Extending a lower bound as orbitals are added: three empty orbitals and three lone pairs of GeSe at 4.40 Å

GeSe, with its nuclei 4.40 Å apart along z. We keep 6 electrons in 6 localized RHF/def2-SVP orbitals, and freeze the other 60. Filled in the mean field: 1 = s(Ge), 2 = py(Se), 3 = pz(Ge). Empty: 4 = py(Ge), 5 = pz(Se), 6 = px(Ge).

Let a_p and b_p remove an up and a down electron from orbital p, and E_pq = a_p†a_q + b_p†b_q. Then H = Σ h_pq E_pq + ½ Σ (pq|rs) (E_pq E_rs − δ_qr E_ps) is defined by these rounded integrals, with h_pq = h_qp and (pq|rs) = (qp|rs) = (rs|pq). Any others are set to zero. That can drop small repulsion integrals, apart from their mean field, which we add to h. With that and the rounding, this H is only a model of the active space. Energies are in millihartree.
h11 = −1840, h22 = −1268, h33 = −1457, h44 = −1466, h55 = −1301, h66 = −1465, h13 = −36, h15 = −25, h24 = −5, h35 = −29
(11|11) = 409, (11|22) = 118, (11|33) = 340, (11|44) = 365, (11|55) = 140, (11|66) = 365, (22|22) = 425, (22|33) = 136, (22|44) = 116, (22|55) = 365, (22|66) = 115, (33|33) = 321, (33|44) = 300, (33|55) = 158, (33|66) = 300, (44|44) = 362, (44|55) = 133, (44|66) = 320, (55|55) = 400, (55|66) = 133, (66|66) = 362
(13|13) = 71, (14|14) = 79, (15|15) = 5, (16|16) = 79, (25|25) = 23, (34|34) = 19, (35|35) = 25, (36|36) = 19, (46|46) = 21
(11|13) = −4, (11|15) = 10, (11|24) = 3, (11|35) = 53, (22|13) = 20, (22|15) = −2, (22|24) = −6, (22|35) = −53, (33|15) = 7, (33|24) = 2, (33|35) = 41, (44|13) = −3, (44|15) = 9, (44|24) = 3, (44|35) = 44, (55|13) = 22, (55|15) = −2, (55|24) = −4, (55|35) = −56, (66|13) = −3, (66|15) = 9, (66|24) = 3, (66|35) = 44
(13|15) = 18, (13|35) = −6, (14|45) = 3, (15|35) = 2, (16|56) = 3, (23|25) = −5, (34|45) = 5, (36|56) = 5

We have numbered the empty orbitals roughly in order of falling occupation, from a preliminary diagonalization of the whole active space. We begin with orbitals 1 to 4, dropping every term of H that has another, and then bring back the others one at a time. H, E₀, the operators and the sums over orbitals always refer to the orbitals kept so far.

E₀ is the lowest energy of this finite-basis H for 6 electrons with total spin 0. ⟨H⟩ is linear in the moments γ_pq = ⟨E_pq⟩ and Γ(pq|rs) = ⟨E_pq E_rs⟩ − δ_qr γ_ps, the spin-free one- and two-electron reduced density matrices (RDMs). As H is real, we can take the state to be real, with γ_pq = γ_qp and Γ(pq|rs) = Γ(rs|pq) = Γ(qp|sr). Minimizing ⟨H⟩ over all values of the moments that meet a chosen set of necessary conditions is a semidefinite program, and gives a lower bound (the variational 2-RDM method, or bootstrap).

Our operators are the excitations E_pq, the triplet excitations M_pq = √6 b_p†a_q, the singlet pairs S_pq = b_q a_p + b_p a_q, the triplet pairs T_pq = √6 a_q a_p, the hole pairs S† and T†, and c_p = √2 a_p and c†. The square roots only clear fractions. Averaging a state over all directions of its spin leaves γ and Γ unchanged, so we always do so, for trial states too. Then γ and Γ determine the averages of our operators' products. Normal ordering gives
⟨S_pq†S_rs⟩ = Γ(pr|qs) + Γ(ps|qr)
For holes, add 2δ_pq w_rs + 2δ_rs w_pq − δ_ps w_rq − δ_rq w_ps to each Γ(pq|rs), where w = δ − γ.

The N-representability conditions that we impose are:
- Sum rules, two for the number of electrons and one for the total spin: Σ γ_pp = 6, Σ_r Γ(pq|rr) = 5γ_pq and Σ_r Γ(pr|rq) = −γ_pq.
- Box bounds: 0 ≤ γ_pp ≤ 2, 0 ≤ Γ(pp|qq) ≤ 4, and any other γ is within ±1 and Γ within ±2.
- ⟨A†A⟩ ≥ 0 for each single operator A above.
- The square O†O has ⟨O†O⟩ ≥ 0 for every real combination O of the operators in a chosen basis, so that their moment matrix ⟨A†B⟩ is positive semidefinite. It has a block for each type of operator, and the constant 1 counts as type E. Complete blocks give the P (S, T), Q (S†, T†) and G (E, M) conditions. With only two holes, as at the start, Q alone would already be exact.

This H is small enough to diagonalize, so we do that first. To make a trial state, we take the main kets of the exact lowest state, and optimize and round their amplitudes. This trial state, which we don't normalize, gives an upper bound. In its kets, pq creates the singlet pair a_p†b_q† + a_q†b_p†, and pp creates a_p†b_p†.
ψ = 200|11 22 33⟩ − 65|11 22 44⟩ − 17|22 33 44⟩ − |13 22 44⟩
Its energy is U ≈ −5753.963, and its correlation energy, counted from its first ket, is 13.0. The orbitals hold 1.99, 2.00, 1.81 and 0.20 electrons. By the gap we mean U minus the lower bound, and by a gain or loss a rise or fall of the lower bound. We also solve with complete blocks beforehand, and use that bound and E₀ to judge our progress and decide when to stop.

We start with these operators in the basis:
Complete blocks: E, M, S, T†
The bound is then −5767.33.

At each step we look for single operators or small groups that would rule out the current minimizer, and shortlist them, mainly by cheap estimates that use ψ. We try each candidate by solving again, and keep the one that raises the bound most per operator. Those that we show or work through are picked afterwards: the winner, and a sample that favours large gains and violations. Choices are made before rounding, and ties or very near ties are broken arbitrarily. Gains, losses and computed bounds follow from the rounded gaps, so a very small gain or loss shows as zero. Moments, matrix entries, weights and other diagnostics are each rounded from unrounded values, so they can disagree in the last digits, or show as zero when small. Numbers are computed in floating point unless they are called proved. Proved bounds are rounded outwards, and the windows between them come from the printed numbers, as do percentages. By the minimizer we mean the optimal moments, taken near their analytic centre if they aren't unique.

The dual solution is a certificate: it writes ⟨H⟩ as the bound plus nonnegative terms, such as weighted squares. A term's slack is its value in ψ, so the slacks add up to the gap and show where the bound, or ψ, falls short. In a tight certificate, an operator's square can therefore have a large weight only if the operator nearly annihilates ψ. A certificate's split into squares isn't unique, so squares that we quote in different places can come from different splits. If a square averages to −v at the minimizer, forcing it up to zero should raise the bound by about kv²/2, where k is its stiffness. A new operator often gains more than that, since it allows other squares too. One extra solve gives the stiffness of every square: 1/k = gᵀ(∇²Φ)⁻¹g, where g is the gradient of that average with respect to the independent moments, and Φ = −μ Σ log det is the interior-point solver's barrier, summed over the blocks and scalar inequalities, at the central path's point with μ = gap/200. These estimates can be a poor guide, so we leave them out at steps where box bounds account for much of the gap.

Step 1. The gap is 13.37. We try 8 candidates, and show 3.
Slack in each block or other part of the certificate, leaving out any that rounds to zero: E 7.7, M 5.7.
add | lowest eigenvector of the enlarged matrix | eigenvalue −v | eigenvector's square in ψ | k | kv²/2 | gain
S11†, S33† | 0.8 S11† + 0.5 S33† | −0.13 | 0.21 | 39 | 0.33 | 0.25
S11†, S33†, S44† | 0.7 S11† + 0.6 S33† + 0.4 S44† | −0.53 | 0.089 | 130 | 18 | 13.36
S11†, S44† | S11† + 0.3 S44† | −0.056 | 0.17 | 190 | 0.30 | 0.27
We keep S11†, S33† and S44†. To see why S11† and S44† go together, note that S11†|22 33 44⟩ = S44†|11 22 33⟩. These kets have amplitudes −17 and 200 in ψ, so they cancel in S11† + 0.085 S44†. Its square averages to 0 in ψ, against 0.026 for S11† alone. The new certificate has S44† in the square of S11† + 0.24 S33† + 0.16 S44†, with weight 120, and its cross terms with S44† supply all of the coefficient 79 of Γ(14|14) in ⟨H⟩.

With 3 operators added, the gap is 0.009. We stop here, and accept this gap against the 0.009 that complete blocks would leave. We try removing each operator in turn, and drop 34 that add little. We keep these, with a gap of 0.009:
Block E: 1, E11, E13, E24, E31, E33, E42, E44
Block M: M11, M13, M24, M31, M33
Block S†: S11†, S33†, S44†
Block T†: T23†, T34†

The sum-of-squares certificate for the conditions that we chose, rounded to rational numbers and verified in exact arithmetic, proves E₀ ≥ −5753.972.

With the trial state, we have proved −5753.972 ≤ E₀ ≤ −5753.963, a window of 0.009, or 0.069% of ψ's correlation energy. Our earlier diagonalization gave E₀ ≈ −5753.9717, so the lower bound is off by 0.0003 and the upper by 0.0087.

Now bring back orbital 5, pz(Se). That can lower E₀, so the last lower bound need not hold.

As before, we first diagonalize H, solve with complete blocks, and make a trial state:
ψ = 20|11 23 45⟩ + 9|11 24 33⟩ + 9|11 25 34⟩ − 3|11 24 55⟩ − |11 22 35⟩
Its energy is U ≈ −5857.960. The orbitals hold 2.00, 1.00, 1.10, 1.00 and 0.90 electrons.

With the basis that we have, the bound is −7307.

No operator in the basis acts on the new orbital yet. So for as long as box bounds account for over 30% of the gap, we try whole classes of operators that do, and keep the class that gains most per operator if it closes at least a fifth of the gap. The gap is 1449.
The off-diagonal moments that lower the minimizer's energy most, relative to ψ, are Γ(22|35) = 2 (−0.25 in ψ; coefficient −106 in ⟨H⟩, counting every term with this moment), Γ(35|55) = 2 (0.13 in ψ; coefficient −112 in ⟨H⟩), Γ(11|35) = −2 (−0.50 in ψ; coefficient 106 in ⟨H⟩) and Γ(35|44) = −2 (−0.25 in ψ; coefficient 88 in ⟨H⟩).
add | gain
E15, E25, E35, E45 | 1106
E15, E25, E35, E45, E51, E52, E53, E54, E55 | 1327
E51, E52, E53, E54 | 954
M15, M25, M35, M45 | 579
M15, M25, M35, M45, M51, M52, M53, M54, M55 | 804
M51, M52, M53, M54 | 369
S15, S25, S35, S45, S55 | 218
S15†, S25†, S35†, S45†, S55† | 496
T15, T25, T35, T45 | 0
T15†, T25†, T35†, T45† | 12
We keep E15, E25, E35 and E45.

The gap is 343.
Slack by part: box bounds 279, single operators 25, E 36, M 3.
Terms with most slack, taking at most one from each block: 39(1 − γ35) has 49; 25(2 + Γ(35|35)) has 48; 23(2 + Γ(25|25)) has 46.
Off the diagonal, the energy is lowered most by Γ(22|35) = 2 (−0.25 in ψ; coefficient −106 in ⟨H⟩), Γ(35|55) = 1.26 (0.13 in ψ; coefficient −112 in ⟨H⟩), Γ(13|55) = −2 (0.00 in ψ; coefficient 44 in ⟨H⟩) and γ35 = 1 (−0.25 in ψ; coefficient −58 in ⟨H⟩).
add | gain
E51, E52, E53, E54 | 203
E51, E52, E53, E54, E55 | 221
M15, M25, M35, M45 | 47
M15, M25, M35, M45, M51, M52, M53, M54, M55 | 146
M51, M52, M53, M54 | 42
S15, S25, S35, S45, S55 | 17
S15†, S25†, S35†, S45†, S55† | 144
T15, T25, T35, T45 | 6
T15†, T25†, T35†, T45† | 38
We keep E51, E52, E53 and E54.

We try the classes once more, but the one that gains most per operator would close less than a fifth of the gap, so we leave it out.

In tables, O combines the new operators, and perhaps some already in the basis, so that its square has a negative average at the minimizer.

Step 1. The gap is 140.4. We try 34 candidates, and show 10.
Terms with most slack: 16(2 + Γ(34|45)) has 29; 10(2 − Γ(23|25)) has 20.
Off the diagonal, the energy is lowered most by Γ(13|55) = −2 (0.00 in ψ; coefficient 44 in ⟨H⟩), Γ(11|35) = −0.98 (−0.50 in ψ; coefficient 106 in ⟨H⟩), Γ(35|44) = −0.54 (−0.25 in ψ; coefficient 88 in ⟨H⟩) and Γ(23|25) = 2 (0.00 in ψ; coefficient −10 in ⟨H⟩).
add | O | ⟨O†O⟩ | in ψ | gain
E32 | E52 − 0.7 E32 | −2.1 | 0.23 | 30.6
E34 | E34 + 0.7 E45 + 0.7 E54 | −5.6 | 1.2 | 42.7
E43 | E43 + 0.8 E45 | −3.1 | 0.36 | 47.5
M14, M34, M45 | M45 − 0.7 M14 − 0.6 M34 | −15 | 1.0 | 28.4
M42 | M24 + M42 | −7.4 | 1.1 | 1.3
S15, S35, S44 | S44 + 0.8 S15 + 0.8 S35 | −14 | 1.4 | 34.0
S34, S45 | S34 + 0.7 S45 | −2.7 | 0.23 | 32.1
S15† | S15† + S44† | −7.9 | 0.01 | 12.1
S22†, S35† | S22† − S35† − S44† | −21 | 1.2 | 40.2
S35† | S44† + 0.9 S35† | −6.1 | 1.0 | 19.6
We keep E43, which moves an electron from pz(Ge) to py(Ge). Note that E43|11 24 33⟩ = −0.5 E45|11 23 45⟩. These kets have amplitudes 9 and 20 in ψ, so they cancel in E43 + 0.23 E45. Its square averages to 0.0090 in ψ, against 0.12 for E43 alone. The new certificate has E43 in the square of E43 + 0.37 E45 + 0.23 E54, with weight 22, and its cross terms with E43 supply all of the coefficient 10 of Γ(34|54) in ⟨H⟩.

Step 2. The gap is 92.9. We try 33 candidates, and show 7.
Slack by part: box bounds 58, single operators 6, E 27, M 2.
Terms with most slack: 10(2 − Γ(23|25)) has 20; 6.0(2 + Γ(14|45)) has 12.
add | O | ⟨O†O⟩ | in ψ | gain
E14 | E14 + 0.8 E54 | −2.5 | 1.0 | 23.0
E22 | E13 − 0.8 E22 | −2.5 | 0.64 | 16.4
E23 | E52 − 0.8 E23 | −2.0 | 1.1 | 24.1
M22 | M24 + 0.8 M22 | −3.8 | 2.4 | 2.5
S22, S35 | S22 − 0.9 S35 | −6.2 | 1.0 | 18.0
S15† | S15† + 0.9 S44† | −6.5 | <0.01 | 11.9
T12† | T12† + 0.8 T23† | −2.7 | 0.25 | 0.0
We keep E23, which moves an electron from pz(Ge) to py(Se). The new certificate has E23 in the square of E52 − 0.49 E23 + 0.4 E25 − 0.36 E43, with weight 10, and its cross terms with E23 supply all of the coefficient −10 of Γ(23|25) in ⟨H⟩.

Steps 3 to 13, showing only what we keep:
step | gap | add | O | ⟨O†O⟩ | in ψ | gain
3 | 68.8 | E14 | E14 + 0.8 E54 | −2.5 | 1.0 | 22.8
4 | 46.0 | E22 | E13 − 0.8 E22 | −2.5 | 0.64 | 15.6
5 | 30.4 | E32 | E14 − 0.8 E52 + 0.6 E32 | −0.47 | 0.19 | 4.6
6 | 25.80 | S35† | S44† + 0.8 S11† + 0.8 S35† | −1.1 | 0.78 | 3.54
7 | 22.26 | S55† | S33† + S55† | −3.8 | 0.21 | 4.03
8 | 18.23 | S22† | S22† − 0.9 S44† | −5.7 | <0.01 | 1.81
9 | 16.42 | S23†, S25† | S25† − 0.5 S23† | −0.30 | 0.061 | 5.08
10 | 11.34 | S34† | S25† − S34† | −3.3 | 0.17 | 1.09
11 | 10.25 | M35 | M24 − M35 | −1.1 | 1.1 | 0.65
12 | 9.60 | E34 | E34 + 0.6 E43 + 0.3 E45 | −0.14 | 0.041 | 0.48
13 | 9.12 | S24† | S22† − 0.5 S44† − 0.4 S24† | −0.19 | 0.20 | 0.58

With 22 operators added, the gap is 8.54. We stop here, and accept this gap against the 5.17 that complete blocks would leave. We try removing each operator in turn, and drop 9 that add little. We keep these, with a gap of 8.74:
Block E: all but E12, E21, E23, E25, E41, E52 and E55
Block M: M24, M35
Block S†: all but S12†, S13†, S14†, S15† and S45†

The sum-of-squares certificate for the conditions that we chose, rounded to rational numbers and verified in exact arithmetic, proves E₀ ≥ −5866.71.

With the trial state, we have proved −5866.71 ≤ E₀ ≤ −5857.95, a window of 8.76. Our earlier diagonalization gave E₀ ≈ −5858.53, so the lower bound is off by 8.18 and the upper by 0.58.

Now bring back orbital 6, px(Ge).

As before, we first diagonalize H, solve with complete blocks, and make a trial state:
ψ = 50|11 23 45⟩ + 24|11 25 34⟩ + 22|11 24 33⟩ − 7|11 24 55⟩ − 6|23 45 66⟩ − 3|24 33 66⟩ − 3|25 34 66⟩
Its energy is U ≈ −5867.386. The orbitals hold 1.97, 1.00, 1.10, 1.00, 0.90 and 0.03 electrons.

With the basis that we have, the bound is −6757.

The gap is 890.
Terms with most slack: the square of T25 with weight 117 has 209; 79(2 + Γ(16|16)) has 139.
Off the diagonal, the energy is lowered most by Γ(16|16) = −2 (−0.24 in ψ; coefficient 79 in ⟨H⟩), Γ(22|35) = 0.90 (−0.26 in ψ; coefficient −106 in ⟨H⟩), Γ(35|66) = −1.35 (−0.01 in ψ; coefficient 88 in ⟨H⟩) and Γ(35|55) = 1.13 (0.12 in ψ; coefficient −112 in ⟨H⟩).
add | gain
E16, E26, E36, E46, E56 | 11
E16, E26, E36, E46, E56, E61, E62, E63, E64, E65, E66 | 831
E61, E62, E63, E64, E65 | 11
M16, M26, M36, M46, M56 | 78
M16, M26, M36, M46, M56, M61, M62, M63, M64, M65, M66 | 320
M61, M62, M63, M64, M65 | 92
S16, S26, S36, S46, S56, S66 | 43
S16†, S26†, S36†, S46†, S56†, S66† | 305
T16, T26, T36, T46, T56 | 0
T16†, T26†, T36†, T46†, T56† | 1
We keep E16, E26, E36, E46, E56, E61, E62, E63, E64, E65 and E66.

Step 1. The gap is 59.3. We try 30 candidates, and show 8.
(a) The minimizer has Γ(11|44) = 1.08 (1.97 in ψ) and Γ(15|42) = 0.18 (0.00 in ψ; coefficient 0 in ⟨H⟩). For A = S14† and B = S25†,
⟨A†A⟩ = 2 − γ11 − γ44 + Γ(11|44) + Γ(14|41) = 0
⟨A†B⟩ = Γ(12|45) + Γ(15|42) = 0.18, ⟨B†B⟩ = 2 − γ22 − γ55 + Γ(22|55) + Γ(25|52) = 0.10
So O = A − 0.8B has ⟨O†O⟩ = −0.22, against 0.088 in ψ.
Adding S14† would give the enlarged matrix the lowest eigenvalue −0.19, whose eigenvector's square has stiffness 0.15, which suggests a gain of less than 0.1. It gains 0.0.
(b) The minimizer has γ66 = 0.73 (0.03 in ψ), Γ(46|46) = −0.83 (0.00 in ψ; coefficient 21 in ⟨H⟩), Γ(16|16) = −0.59 (−0.24 in ψ; coefficient 79 in ⟨H⟩), γ11 = 1.87, γ44 = 0.60, Γ(11|11) = 1.87, Γ(14|14) = −0.27, Γ(44|44) = 0 and Γ(66|66) = 0. For O = S11† + S66† + 0.8 S44†,
⟨O†O⟩ = [4 − 4γ11 + 2Γ(11|11)] + [4 − 4γ66 + 2Γ(66|66)] + 0.64[4 − 4γ44 + 2Γ(44|44)] + 4Γ(16|16) + 3.2Γ(14|14) + 3.2Γ(46|46) = 0.26 + 1.08 + 1.02 − 2.36 − 0.86 − 2.66 = −3.52, against 3.1 in ψ.
Adding S66† would give eigenvalue −2.1 and stiffness 1.3, so we expect 2.9. It gains 39.6.
(c) For O = S44 + S66,
⟨O†O⟩ = 2Γ(44|44) + 2Γ(66|66) + 4Γ(46|46) = 0.00 + 0.00 − 3.32 = −3.32, against 0.06 in ψ.
Adding S44 and S66 would give eigenvalue −1.7 and stiffness 5.6, so we expect 8.1. They gain 8.8.
Gains from other candidates: E12 → 0.2; E41 → 3.1; M16 and M61 → 4.5; M55 → 0.0; S13† → 0.4.
We keep S66†, which puts a singlet pair into px(Ge). Note that S11†|23 45 66⟩ = S66†|11 23 45⟩. These kets have amplitudes −6 and 50 in ψ, so they cancel in S11† + 0.12 S66†. Its square averages to 0.00079 in ψ, against 0.058 for S11† alone. The new certificate has S66† in the square of S11† + 0.22 S44† + 0.21 S66† + 0.2 S33† + …, with weight 90, and its cross terms with S66† supply 76 of the coefficient 79 of Γ(16|16) in ⟨H⟩.

Step 2. The gap is 19.66. We try 29 candidates, and show 10.
Slack by part: box bounds 0.4, single operators 0.7, E 13.5, M 1.1, S† 4.0.
Terms with most slack: the square of E11 + 0.88 E44 + 0.88 E66 − 3.45 + … with weight 137 has 3.6; the square of S11† + 0.22 S44† + 0.21 S66† + 0.2 S33† + … with weight 88 has 3.3; the square of M24 − 0.77 M35 with weight 1.3 has 1.1.
(a) The minimizer has Γ(12|23) = −0.22 (0.00 in ψ; coefficient 0 in ⟨H⟩) and Γ(12|25) = 0.07 (0.00 in ψ; coefficient 0 in ⟨H⟩). For A = S12†, B = S25† and C = S23†,
⟨A†A⟩ = 2 − γ11 − γ22 + Γ(11|22) + Γ(12|21) = 0
⟨A†B⟩ = −γ15 + Γ(12|25) + Γ(15|22) = 0.08, ⟨B†B⟩ = 2 − γ22 − γ55 + Γ(22|55) + Γ(25|52) = 0.07
⟨A†C⟩ = −γ13 + Γ(12|23) + Γ(13|22) = −0.22, ⟨B†C⟩ = −γ35 + Γ(22|35) + Γ(23|52) = 0.31, ⟨C†C⟩ = 2 − γ22 − γ33 + Γ(22|33) + Γ(23|32) = 1.30
So O = A − 0.9B + 0.3C has ⟨O†O⟩ = −0.27, against 0.017 in ψ.
Adding S12† would give eigenvalue −0.15 and stiffness 9.2, so we expect 0.10. It gains 0.16.
(b) The minimizer has Γ(46|46) = −0.43 (0.00 in ψ; coefficient 21 in ⟨H⟩), Γ(36|36) = −0.30 (0.00 in ψ; coefficient 19 in ⟨H⟩), Γ(33|33) = 0, Γ(34|34) = −0.05, Γ(44|44) = 0 and Γ(66|66) = 0. For O = S66 + 0.8 S44 + 0.6 S33,
⟨O†O⟩ = 2Γ(66|66) + 1.28Γ(44|44) + 0.72Γ(33|33) + 3.2Γ(46|46) + 2.4Γ(36|36) + 1.92Γ(34|34) = 0.00 + 0.00 + 0.00 − 1.38 − 0.72 − 0.10 = −2.20, against 0.22 in ψ.
Adding S33, S44 and S66 would give eigenvalue −1.1 and stiffness 8.4, so we expect 5.1. They gain 3.45.
(c) For O = S44 + S66,
⟨O†O⟩ = 2Γ(44|44) + 2Γ(66|66) + 4Γ(46|46) = 0.00 + 0.00 − 1.72 = −1.72, against 0.06 in ψ.
Adding S44 and S66 would give eigenvalue −0.86 and stiffness 5.4, so we expect 2.0. They gain 1.60.
Gains from other candidates: E23 → 0.07; M11 → 0.07; M32 and M54 → 0.09; S33 and S66 → 0.21; S13† → 0.13; S15† → 0.24; T15† and T35† → 0.10.
We keep S33, S44 and S66. The new certificate has S33 in the square of S66 + 0.76 S44 + 0.68 S33, with weight 2.5, and its cross terms with S33 supply 6.8 of the coefficient 19 of Γ(36|36) in ⟨H⟩.

Step 3. The gap is 16.21. We try 30 candidates, and show 10.
add | eigenvector | −v | in ψ | k | kv²/2 | gain
E23 | 0.6 E54 + 0.5 E45 + 0.4 E32 + 0.3 E23 + … | −0.084 | 1.2 | 1.2 | <0.01 | 0.04
E52 | 0.6 E52 + 0.5 E43 + 0.4 E34 + 0.4 E45 + … | −0.16 | 0.26 | 0.093 | <0.01 | 0.00
M33 | 0.9 M24 + 0.3 M33 − 0.1 M35 | −0.17 | 0.69 | 3.1 | 0.04 | 0.14
M33, M44 | 0.7 M24 + 0.4 M35 − 0.4 M44 + 0.4 M33 | −0.44 | 0.90 | 1.0 | 0.10 | 0.19
S24 | 0.8 S66 − 0.6 S24 − 0.3 S44 + 0.05 S33 | −0.80 | 0.54 | 0.39 | 0.12 | 0.11
S35 | 0.8 S66 + 0.5 S35 + 0.3 S44 + 0.09 S33 | −0.54 | 0.27 | 5.0 | 0.73 | 1.05
S55 | 0.7 S55 + 0.6 S66 − 0.2 S33 + 0.1 S44 | −0.47 | 0.12 | 7.2 | 0.80 | 0.83
S12† | 0.8 S12† − 0.5 S25† + 0.4 S23† − 0.2 S34† | −0.30 | 0.10 | 6.7 | 0.30 | 0.28
S13† | 0.7 S13† + 0.5 S55† − 0.4 S35† − 0.1 S66† + … | −0.12 | 0.056 | 3.5 | 0.03 | 0.20
T15†, T35† | 0.9 T15† + 0.4 T35† | −0.17 | 0.11 | 16 | 0.23 | 0.26
We keep S35, which takes a singlet pair from pz(Ge) and pz(Se). The new certificate has S35 in the square of S66 + 0.71 S44 + 0.63 S33 + 0.31 S35, with weight 2.7, and its cross terms with S35 supply 3.3 of the coefficient 10 of Γ(36|56) in ⟨H⟩.

With 16 operators added, the gap is 15.16. We stop here, and accept this gap against the 8.86 that complete blocks would leave. We try removing each operator in turn, and drop 9 that add little. We keep these, with a gap of 15.80:
Block E: all but E12, E21, E23, E25, E26, E32, E34, E36, E41, E43, E46, E52, E55, E62, E63 and E64
Block M: M24, M35
Block S: S33, S35, S44, S66
Block S†: S11†, S22†, S23†, S24†, S25†, S33†, S34†, S35†, S44†, S55†, S66†

The sum-of-squares certificate for the conditions that we chose, rounded to rational numbers and verified in exact arithmetic, proves E₀ ≥ −5883.19. These are some of its main squares:
weight | operator | slack
233 | E11 + 0.91 E44 + 0.91 E66 − 3.59 + … | 3.0
98 | S11† + 0.2 S44† + 0.18 S66† + 0.17 S33† + … | 1.9
55 | E16 + 0.07 E61 + 0.05 E56 + 0.05 E65 | 0.4
40 | S25† − 0.25 S23† − 0.05 S34† | 0.1
21 | S55† − 0.51 S35† + 0.1 S33† + … | 0.2
The sum E11 + E66 counts the electrons in s(Ge) and px(Ge) together, and that number fluctuates much less than its parts: its variance is 0 in ψ, against 0.057 for E11 alone.

With the trial state, we have proved −5883.19 ≤ E₀ ≤ −5867.38, a window of 15.81. Our earlier diagonalization gave E₀ ≈ −5868.32, so the lower bound is off by 14.87 and the upper by 0.94.

Here is a summary, with the gaps that complete blocks would leave, alone and with the T1 and T2 conditions (⟨O†O + OO†⟩ ≥ 0 for every cubic O):
orbitals | operators kept | gap | with P, Q and G | with T1 and T2 too
4 | 18 | 0.009 | 0.009 | 0.009
5 | 31 | 8.74 | 5.17 | 2.258
6 | 38 | 15.80 | 8.86 | 2.711